Three electrons on a sphere

Three electrons move on a continuous sphere of radius R = 3 bohr. In units of R and ħ²/mR², and with angular momenta l, H = Σ½lᵢ² + ΣV over three pairs, with V = 3/r along the chord r. E is the lowest level of symmetry ²Pᵉ.

Bounds are rounded outwards (lower ones down, upper ones up); a tiny safety margin can shift even round values. Gaps come from the printed numbers.

Shells l = 0, 1, 2, 3, … have energies 0, 1, 3, 6, … This symmetry first occurs in the configuration sp², and has 1, 2, 1, 1, 4, 1, 3, … multiplets at kinetic energies 2, 5, 6, 9, 10, 12, 15, … So r ≤ 2 gives E ≥ 2 + 3 × 1.5 = 6.5.

In Legendre polynomials 1/r = ΣPₖ and r = 4/3 − (4/5)P₁ − (4/21)P₂ − … By exchange symmetry and angular momentum J, that state and the first of some other symmetries have these numbers of pairs.
pair | J | ⟨1/r⟩ = ⟨P₀⟩ + ⟨P₁⟩ + … | ⟨r⟩ | ²Pᵉ | ⁴Pᵉ | ²Sᵉ | ²Dᵉ
sp, antisymmetric | 1 | 1 − 1/3 = 2/3 | 8/5 | 1/2 | 2 | 3/2 | 3/2
sp, symmetric | 1 | 1 + 1/3 = 4/3 | 16/15 | 3/2 | 0 | 1/2 | 1/2
p², antisymmetric | 1 | 1 + 0 − 1/5 = 4/5 | 48/35 | 1 | 1 | 0 | 0
p², symmetric | 0 | 1 + 0 + 2/5 = 7/5 | 44/35 | 0 | 0 | 1 | 0
p², symmetric | 2 | 1 + 0 + 1/25 = 26/25 | 232/175 | 0 | 0 | 0 | 1
For ²Pᵉ, first order is 2 + 3 × (0.33333 + 2.00000 + 0.80000), so E ≤ 11.401. Bazley's V ≥ Π(ΠV⁻¹Π)⁻¹Π, with Π projecting on this configuration, puts 1/⟨r⟩ for ⟨1/r⟩, giving 2 + 3 × (0.31250 + 1.40625 + 0.72917) ≈ 9.344, but the untouched levels start at 5, so only that much is proved.

Projecting V + c on all products under a kinetic cut leaves the others above cut − 3c. For example 1/(V + 11.7) ≈ 0.0697 − 0.0105P₁ − 0.00768P₂ − 0.00594P₃ − … Against Rayleigh–Ritz there, relative to the Coulomb shift 7.66:
cut | multiplets | c | lower | upper | gap | time
10 | 5 | 0.1 | 9.549 | 9.836 | 3.7% | 30 ms
17 | 15 | 2.4 | 9.616 | 9.688 | 0.94% | 0.096 s
30 | 34 | 6.7 | 9.637 | 9.667 | 0.39% | 0.37 s
45 | 72 | 11.7 | 9.643 | 9.663 | 0.26% | 4.6 s
At the last cut c = 0 would give 9.633. Altogether 9.643 ≤ E ≤ 9.663. In the trial state's main configurations, the projected (and trial) state has weight 0.774 (0.764) in sp², 0.204 (0.213) in p²d, 0.011 (0.013) in pdf, 0.005 (0.006) in d³ and 0.003 (0.003) in sd², and its pairs average P₁ ≈ −0.111 (−0.114), P₂ ≈ −0.128 (−0.130) and P₃ ≈ −0.003 (−0.004).

The same method encloses those other symmetries' lowest levels.
symmetry | first in | first order | lowest level | against E
⁴Pᵉ | sp² | 2 + 3 × (1.33333 + 0.80000) ≈ 8.400 | [8.1826, 8.1837] | 1.4593 to 1.4804 below
²Sᵉ | sp² | 2 + 3 × (1.00000 + 0.66667 + 1.40000) ≈ 11.200 | [9.632, 9.684] | order undecided
²Dᵉ | sp² | 2 + 3 × (1.00000 + 0.66667 + 1.04000) ≈ 10.120 | [8.709, 8.722] | 0.921 to 0.954 below